A ladder of bounds on the lowest ¹A₁, ³T₂ and ¹T₂ levels of He₄H⁷⁺ (centred tetrahedron, R = 2.5 bohr)

Two electrons move in the continuum around fixed nuclei: He(1), He(2), He(3) and He(4) form a regular tetrahedron, at a distance R from H at its centre, where R = 2.5. In atomic units Ĥ = h₁ + h₂ + 1/r₁₂, with h = −∇²/2 − 1/r_H − 2/r_He(1) − 2/r_He(2) − 2/r_He(3) − 2/r_He(4). Energies omit the nuclear repulsion, 4·2/2.5 + 6·4/4.082 ≈ 9.079. The point group is Td, with H at (0, 0, 0) and He(1) at (1.44, 1.44, 1.44) and the others placed by symmetry. In each of the sectors ¹A₁ (totally symmetric), ³T₂ (transforming like z) and ¹T₂, the levels are E₀ ≤ E₁ ≤ …, with each multiplet counted once. Enclose E₀.

Bounds are rounded outwards (lower ones and ρ down, upper ones up). Percentage gaps come from the printed numbers.

The simplest bound unites the centres. With the hydrogen-like g_A = −∇²/2 − 9/r_A, h = (1/9)g_H + (2/9)g_He(1) + (2/9)g_He(2) + (2/9)g_He(3) + (2/9)g_He(4), so dropping the repulsion and filling each g's shells gives at least −81 for singlets (1s²) and −50.625 for triplets (1s 2s). The states of h below −1.84 are counted by the eigenvalues above 1 of its Birman–Schwinger kernel. Expanding that in 1925 Sturmians, with a bound on the rest, shows that eigenvalue number 22 is at most 0.986, so there are only 21: 4×a₁ + 4×t₂ + e + t₁. Gaussian orbitals |i⟩ approximate those. Bounds on their residuals prove h ≥ Σ eᵢ|i⟩⟨i| − 1.84(1 − P), where P projects on all 21. These are the main ones used below, with their radius about the centre of charge, their mean inverse distance from each kind of centre (which shows where they sit) and their e:

orbital | √⟨r²⟩ | ⟨1/r_H⟩ | ⟨1/r_He(1)⟩ | e
1a₁ | 2.28 | 0.58 | 0.60 | −3.992
1t₂ | 2.54 | 0.42 | 0.68 | −3.891
2a₁ | 1.75 | 1.11 | 0.50 | −3.411
2t₂ | 2.21 | 0.56 | 0.40 | −2.657

¹A₁ has 4·5/2 (a₁⊗a₁) + 4·5/2 (t₂⊗t₂) + 1·2/2 (e⊗e) + 1·2/2 (t₁⊗t₁) = 22 configurations. ³T₂ has 4·4 (a₁⊗t₂) + 4·3/2 (t₂⊗t₂) + 4·1 (t₂⊗e) + 4·1 (t₂⊗t₁) + 1·1 (e⊗t₁) = 31 configurations. ¹T₂ has 4·4 (a₁⊗t₂) + 4·5/2 (t₂⊗t₂) + 4·1 (t₂⊗e) + 4·1 (t₂⊗t₁) + 1·1 (e⊗t₁) + 1·2/2 (t₁⊗t₁) = 36 configurations. Without repulsion a configuration has its bare energy, the sum of its e. A state with an electron outside P is only known to lie above −3.992 − 1.84 = −5.832, a ceiling on every bound from these orbitals. Bazley's projection restores part of the repulsion: by Cauchy–Schwarz, 1/r₁₂ is at least the operator that is (Q r₁₂ Q)⁻¹ on a set Q of configurations and 0 elsewhere, so that replacement lowers every level.

Alone in Q, a configuration is lifted by 1/⟨r₁₂⟩, which is less than its true ⟨1/r₁₂⟩, while the others stay at their bare energies. The lowest few are:

sector | configuration | bare | ⟨r₁₂⟩ | bare + 1/⟨r₁₂⟩ | ⟨1/r₁₂⟩
¹A₁ | (1a₁)² | −3.992 − 3.992 = −7.984 | 2.970 | −7.65 | 0.483
¹A₁ | (1t₂)² | −3.891 − 3.891 = −7.782 | 1.852 | −7.24 | 0.992
¹A₁ | 1a₁ 2a₁ | −3.992 − 3.411 = −7.403 | 2.532 | −7.01 | 0.606
¹A₁ | (2a₁)² | −3.411 − 3.411 = −6.822 | 2.188 | −6.36 | 0.674
³T₂ | 1a₁ 1t₂ | −3.992 − 3.891 = −7.883 | 3.748 | −7.62 | 0.285
³T₂ | 1t₂ 2a₁ | −3.891 − 3.411 = −7.302 | 3.034 | −6.97 | 0.378
³T₂ | 1a₁ 2t₂ | −3.992 − 2.657 = −6.649 | 3.015 | −6.32 | 0.386
³T₂ | 1t₂ 2t₂ | −3.891 − 2.657 = −6.548 | 3.314 | −6.25 | 0.361
¹T₂ | 1a₁ 1t₂ | −3.992 − 3.891 = −7.883 | 2.541 | −7.49 | 0.675
¹T₂ | (1t₂)² | −3.891 − 3.891 = −7.782 | 2.571 | −7.39 | 0.748
¹T₂ | 1t₂ 2a₁ | −3.891 − 3.411 = −7.302 | 2.726 | −6.94 | 0.509
¹T₂ | 1a₁ 2t₂ | −3.992 − 2.657 = −6.649 | 2.904 | −6.30 | 0.455

With Q made of all configurations of the lowest orbitals (15 s in all), each sector's first two levels are bounded as follows:

orbitals | size of Q in ¹A₁ | E₀ ≥ | E₁ ≥ | size of Q in ³T₂ | E₀ ≥ | E₁ ≥ | size of Q in ¹T₂ | E₀ ≥ | E₁ ≥
1 | 1 | −7.782 | −7.648 | 0 | −7.883 | −7.302 | 0 | −7.883 | −7.782
4 | 2 | −7.665 | −7.403 | 1 | −7.617 | −7.302 | 2 | −7.579 | −7.302
5 | 4 | −7.660 | −7.089 | 2 | −7.613 | −6.958 | 3 | −7.578 | −7.089
8 | 6 | −7.658 | −7.085 | 5 | −7.610 | −6.952 | 7 | −7.575 | −7.088
11 | 10 | −7.657 | −7.080 | 9 | −7.610 | −6.952 | 11 | −7.574 | −7.085
21 | 22 | −7.656 | −7.071 | 31 | −7.608 | −6.941 | 36 | −7.572 | −7.072

For a normalized ψ of K symmetrized correlated Gaussians, λ = ⟨Ĥ⟩ is an upper bound and r = (Ĥ − λ)ψ is the residual. If λ < ρ ≤ E₁, then (Ĥ − E₀)(Ĥ − ρ) ≥ 0, which gives Temple's E₀ ≥ λ − ‖r‖²/(ρ − λ). Even with half its kinetic energy, h is certified to stay above −9.1. So with T the electrons' kinetic energy and any s > 0, Ĥ + c ≥ (T + s)/2 for c = 18.2 + s/2. Dividing the product by Ĥ + c discounts the residual's short wavelengths, and gives the weighted bound E₀ ≥ λ − μ(ρ + c)/(ρ − λ) for a certified μ ≥ 2⟨r|(T + s)⁻¹|r⟩. Both norms are rounded up far enough to cover the rounding of λ.

¹A₁ has ρ = −7.071, s = 5 and c = 20.7:

K | λ | ‖r‖² | μ | Temple's bound | weighted bound | seconds
2 | −7.502 | 7.97 | 0.202 | −26.0 | −13.890 | 0.1
4 | −7.592 | 5.86 | 0.0809 | −18.9 | −9.709 | 0.3
8 | −7.639 | 3.16 | 0.0169 | −13.21 | −8.045 | 0.8
16 | −7.6463 | 2.05 | 0.00453 | −11.21 | −7.7537 | 2.6
32 | −7.6483 | 0.675 | 0.000556 | −8.82 | −7.6615 | 8.0
64 | −7.64855 | 0.292 | 4.75×10⁻⁵ | −8.155 | −7.64968 | 33
128 | −7.648574 | 0.106 | 5.07×10⁻⁶ | −7.833 | −7.648694 | 120

In the last row ρ − λ = 0.577574, so the weighted bound subtracts 5.07×10⁻⁶·13.629/0.577574 ≤ 0.000120.

³T₂ has ρ = −6.941, s = 5 and c = 20.7:

K | λ | ‖r‖² | μ | Temple's bound | weighted bound | seconds
2 | −7.476 | 8.22 | 0.190 | −22.9 | −12.363 | 0.06
4 | −7.557 | 5.62 | 0.0601 | −16.69 | −8.900 | 0.1
8 | −7.592 | 2.77 | 0.0146 | −11.85 | −7.901 | 0.3
16 | −7.5996 | 1.51 | 0.00235 | −9.90 | −7.6487 | 0.8
32 | −7.60088 | 0.576 | 0.000330 | −8.474 | −7.60777 | 3.1
64 | −7.601033 | 0.222 | 4.28×10⁻⁵ | −7.938 | −7.601926 | 11
128 | −7.601050 | 0.108 | 5.95×10⁻⁶ | −7.765 | −7.601175 | 43

In the last row ρ − λ = 0.660050, so the weighted bound subtracts 5.95×10⁻⁶·13.759/0.660050 ≤ 0.000125.

¹T₂ has ρ = −7.072, s = 5 and c = 20.7:

K | λ | ‖r‖² | μ | Temple's bound | weighted bound | seconds
2 | −7.453 | 8.41 | 0.179 | −29.6 | −13.856 | 0.06
4 | −7.526 | 5.80 | 0.0534 | −20.4 | −9.129 | 0.1
8 | −7.556 | 2.66 | 0.0129 | −13.06 | −7.920 | 0.3
16 | −7.5635 | 1.49 | 0.00272 | −10.60 | −7.6390 | 0.8
32 | −7.5648 | 0.674 | 0.000498 | −8.94 | −7.5786 | 2.3
64 | −7.56509 | 0.324 | 6.18×10⁻⁵ | −8.223 | −7.56680 | 10
128 | −7.565120 | 0.120 | 6.72×10⁻⁶ | −7.809 | −7.565306 | 41

In the last row ρ − λ = 0.493120, so the weighted bound subtracts 6.72×10⁻⁶·13.628/0.493120 ≤ 0.000186.

Here are the lower bounds together. In brackets is each one's gap to the best upper bound, relative to the ionization energy (the ion's ground energy, from a separate trial function, less this level's upper bound: −3.990 + 7.648 = 3.658 for ¹A₁, −3.990 + 7.601 = 3.611 for ³T₂, −3.990 + 7.565 = 3.575 for ¹T₂).

method | ¹A₁ | ³T₂ | ¹T₂
united centres | −81 (2005%) | −50.625 (1191%) | −81 (2054%)
bare | −7.984 (9.2%) | −7.883 (7.8%) | −7.883 (8.9%)
Bazley, one configuration | −7.782 (3.6%) | −7.617 (0.44%) | −7.782 (6.1%)
Bazley, 21 orbitals | −7.656 (0.20%) | −7.608 (0.19%) | −7.572 (0.19%)
Temple | −7.833 (5.0%) | −7.765 (4.5%) | −7.809 (6.8%)
weighted | −7.648694 (0.0033%) | −7.601175 (0.0035%) | −7.565306 (0.0052%)
E₀ ∈ | [−7.648694, −7.648574] | [−7.601175, −7.601050] | [−7.565306, −7.565120]

³T₂ − ¹A₁ is in [0.047399, 0.047644], and the first row whose bound on ³T₂ proves that order is "Bazley, one configuration". ¹T₂ − ¹A₁ is in [0.083268, 0.083574], and the first row whose bound on ¹T₂ proves that order is "Bazley, 21 orbitals". Adding at least 9.078 for the centres puts ¹A₁ above 1.429, at least 5.429 above separated ground-state He⁺ + He⁺ + He²⁺ + He²⁺ + H⁺ (−2 − 2 = −4). Adding at least 9.078 for the centres puts ³T₂ above 1.476, at least 5.476 above separated ground-state He⁺ + He⁺ + He²⁺ + He²⁺ + H⁺. The lowest triplet is ³T₂, as the same methods give ³T₁ ≥ −7.527, ³A₁ ≥ −7.026, ³E ≥ −6.218 and at least −5.832 in every other sector. The last trial functions have these means, which are not bounds (Σ runs over the electrons, and equivalent centres are averaged):

state | kinetic energy | r₁₂ | 1/r₁₂ | Σ1/r_H | Σ1/r_He(1)
¹A₁ | 3.235 | 3.74 | 0.290 | 1.013 | 1.270
³T₂ | 3.547 | 3.88 | 0.272 | 0.943 | 1.310
¹T₂ | 3.726 | 3.93 | 0.268 | 0.904 | 1.332